Two electrons on a sphere, between two solvable couplings

Two electrons on the surface of a sphere in ℝ³ have H = −½(∇₁² + ∇₂²) + V, with V = 5/r along the chord r, for unit radius. For a radius of 5 bohr the energy is E/25 hartree. E is the lowest level of symmetry ¹D°, whose states are functions of r times (x₁y₂ − x₂y₁)(z₁ − z₂) + (x₁z₂ − x₂z₁)(y₁ − y₂).

Bounds are rounded outwards (lower ones down, upper ones up), and λ's fraction of the way between the solvable couplings is rounded down. Relative errors come from the printed numbers.

Write the state as f(r) times the free state with orbital momenta 1 and 2. On f, H = 4 + K + V, and means ⟨…⟩ have the weight r⁵(4 − r²) on [0, 2]. Here Krᵏ = ¼k(k + 8) rᵏ − k(k + 4) rᵏ⁻². With V = λ/r and ε = E − 4, f = Σcₖrᵏ needs k(k + 4)cₖ = λcₖ₋₁ + [¼(k − 2)(k + 6) − ε]cₖ₋₂, with c₀ = 1.

To end at degree 1 the series needs ε = 9/4, and then c₁ = (1/5)λ and c₂ = −3/16 + (1/60)λ². The largest zero of c₂, λ² = 45/4, λ ≈ 3.354102, gives the nodeless ground state f ≈ 1 + 0.6708r.

To end at degree 2 the series needs ε = 5, and then c₁ = (1/5)λ, c₂ = −5/12 + (1/60)λ² and c₃ = −(29/630)λ + (1/1260)λ³. The largest zero of c₃, λ² = 58, λ ≈ 7.615773, gives likewise f ≈ 1 + 1.523r + 0.5500r².

ε(λ) is concave, being a minimum of linear functions, and λ = 5 lies at least 0.38620 of the way from 3.354102 to 7.615773, so ε ≥ 9/4 + 0.38620 × 11/4 ≥ 3.312. The two exact states, used as trial states, give the tangents 9/4 + 1.645898 × 0.657809 ≤ 3.3327 and 5 − 2.615773 × 0.634420 ≤ 3.3406, whose slopes are their means of 1/r.

At λ = 5 itself, take ε = 3.05, the best from a scan, and stop at degree 2, working with exact coefficients and rounding only for display:
f ≈ 1 + r + 0.1625r²
(K + V − 3.05)f ≈ 0.01250r + 0.3169r².
Both are positive, so Barta gives ε ≥ 3.05.
With 5 and degree 1:
f ≈ 1 + r
(K + V − 5)f ≈ −2.750r.
Their signs differ everywhere, so the mean energy is lower and ε ≤ 5.

⟨Krᵏ⟩ = 0 and ⟨r⟩ = 32/21 give ⟨r²⟩ = 12/5, ⟨r³⟩ = 128/33 and ⟨r⁴⟩ = 32/5. So Barta's unrounded f has ⟨f²⟩ ≈ 8.6572, mean 3.05 + 0.2744606 and variance 0.002494. The series ends at degree 3 with one change of sign at λ ≈ 4.139, where the second level is therefore at least 33/4, and it rises with λ, so Temple subtracts 0.002494/(33/4 − 3.3244606).

Against the estimate ε ≈ 3.32401650 from 14 powers:
method | ε | relative error
chord | ≥ 3.312 | 0.36%
series of degree 2 | ≥ 3.05 | 8.2%
Temple | ≥ 3.323954 | 0.0019%
better tangent | ≤ 3.3327 | 0.26%
series of degree 1 | ≤ 5 | 50%
mean of Barta's f | ≤ 3.32447 | 0.014%
Hence 7.323954 ≤ E ≤ 7.32447.